Gap of an XYZ ferromagnet at its factorizing field on the stack of kagome layers

Spins ½ sit on the stack of kagome layers (each site has 4 in-plane bonds and 2 interlayer bonds). H sums a term h over the bonds: P + 3Q on in-plane bonds and (1/2)P + (3/2)Q on interlayer bonds, where P projects on |↑↑⟩ − 2|↓↓⟩ and Q on the singlet. Bound the least nonzero level Δ in the limit of large tori.

All bounds are rounded outwards (lower ones down, upper ones up). The percentage width comes from the printed bounds.

In Pauli matrices, h = 1 − (19/20)XX′ − (11/20)YY′ − (1/2)ZZ′ − (3/20)(Z + Z′) on in-plane bonds and h = 1/2 − (19/40)XX′ − (11/40)YY′ − (1/4)ZZ′ − (3/40)(Z + Z′) on interlayer bonds. The two uniform products of |↑⟩ ± (√2/2)|↓⟩ have zero energy, and overlap by 1/3 per site.

Upper bounds. Call one ground state's spin 0 and the orthogonal spin 1. Then h on in-plane bonds gives 01 the energy 19/10 and 11 the energy 1/5, with amplitude −11/10 for 01 ↔ 10 and −√2/5 for 01 ↔ 11; h on interlayer bonds gives 01 the energy 19/20 and 11 the energy 1/10, with amplitude −11/20 for 01 ↔ 10 and −√2/10 for 01 ↔ 11. Waves of a few flips become orthogonal to both ground states on large tori. One flip spread evenly over all sites costs 4 × 4/5 + 2 × 2/5 = 4. The normalized uniform waves of one flip, two on in-plane bonds and two on interlayer bonds have the matrix [[4,−4/5,−√2/5], [−4/5,66/5,0], [−√2/5,0,86/5]], whose lowest level gives Δ ≤ 3.93. Bloch waves of all configurations within 1, 2, 3, 4 moves of one flip (12, 80, 611, 4957 per cell, 3 s) give 3.93, 3.92, 3.92, 3.91, and 98.7% of the best one's weight is on single flips.

Lower bounds come from H² ≥ γH. In H², products of disjoint bonds are ≥ 0, and adjacent ones obey {h,h′} ≥ −c(h + h′), with c set by the worse parity sector of three spins:
in-plane then in-plane, on ↓↑↑, ↑↓↑, ↑↑↓, ↓↓↓: h + h′ = [[17,−15,0,−4], [−15,30,−15,0], [0,−15,17,−4], [−4,0,−4,16]]/10, {h,h′} = [[60,−255,241,−92], [−255,450,−255,120], [241,−255,60,−92], [−92,120,−92,128]]/100, c = 181/170
in-plane then interlayer, on ↓↑↑, ↑↓↑, ↑↑↓, ↓↓↓: h + h′ = [[32,−30,0,−4], [−30,45,−15,0], [0,−15,19,−8], [−4,0,−8,24]]/20, {h,h′} = [[60,−255,241,−92], [−255,450,−255,120], [241,−255,60,−92], [−92,120,−92,128]]/200, c = 0.7570 ≤ 0.757
interlayer then interlayer, on ↓↑↑, ↑↓↑, ↑↑↓, ↓↓↓: h + h′ = [[17,−15,0,−4], [−15,30,−15,0], [0,−15,17,−4], [−4,0,−4,16]]/20, {h,h′} = [[60,−255,241,−92], [−255,450,−255,120], [241,−255,60,−92], [−92,120,−92,128]]/400, c = 181/340
Also h ≤ h² ≤ 3h on in-plane bonds and (1/2)h ≤ h² ≤ (3/2)h on interlayer bonds. So the weakest bonds, the in-plane ones, are left with γ = 1 − 6 × 181/170 − 4 × 0.757 ≈ −8.4, which proves nothing.

Knabe's argument squares the star of bonds at each site, which counts each adjacent pair once and each h² twice. The star of 6 has gap ≥ 0.769. Then the weakest bonds, the in-plane ones, are left with γ = 0.769 + 0.769 − 3 ≈ −1.5, which proves nothing.
The triangles of bonds have gap 7/5. Square each instead, correct the count of h², and pay c for the adjacent pairs left over. Then the weakest bonds, the interlayer ones, are left with γ = 1/2 − 8 × 0.757 − 2 × 181/340 ≈ −6.6, which proves nothing.

A semidefinite program instead splits H² − γH, sharing out its nearby products and each P and Q among clusters so that every cluster's operator is ≥ 0:
clusters added | shapes so far | unknown weights | Δ ≥ | seconds
three connected sites | 4 | 10 | fails (≈ −4.0) | 0.03
a site with its neighbours and all their mutual bonds | 5 | 24 | 0.530 | 0.2
loops of 3, 4 and 6 sites | 7 | 36 | 1.72 | 0.3
all connected sets of 4 | 19 | 122 | 1.79 | 0.4
all connected sets of 5 | 64 | 701 | 2.46 | 3
two loops with a common bond, up to 7 sites | 68 | 765 | 3.39 | 3
Without the products of disjoint bonds, the last row would give 0.502.

So 3.39 ≤ Δ ≤ 3.91, a width of 13% of the upper bound.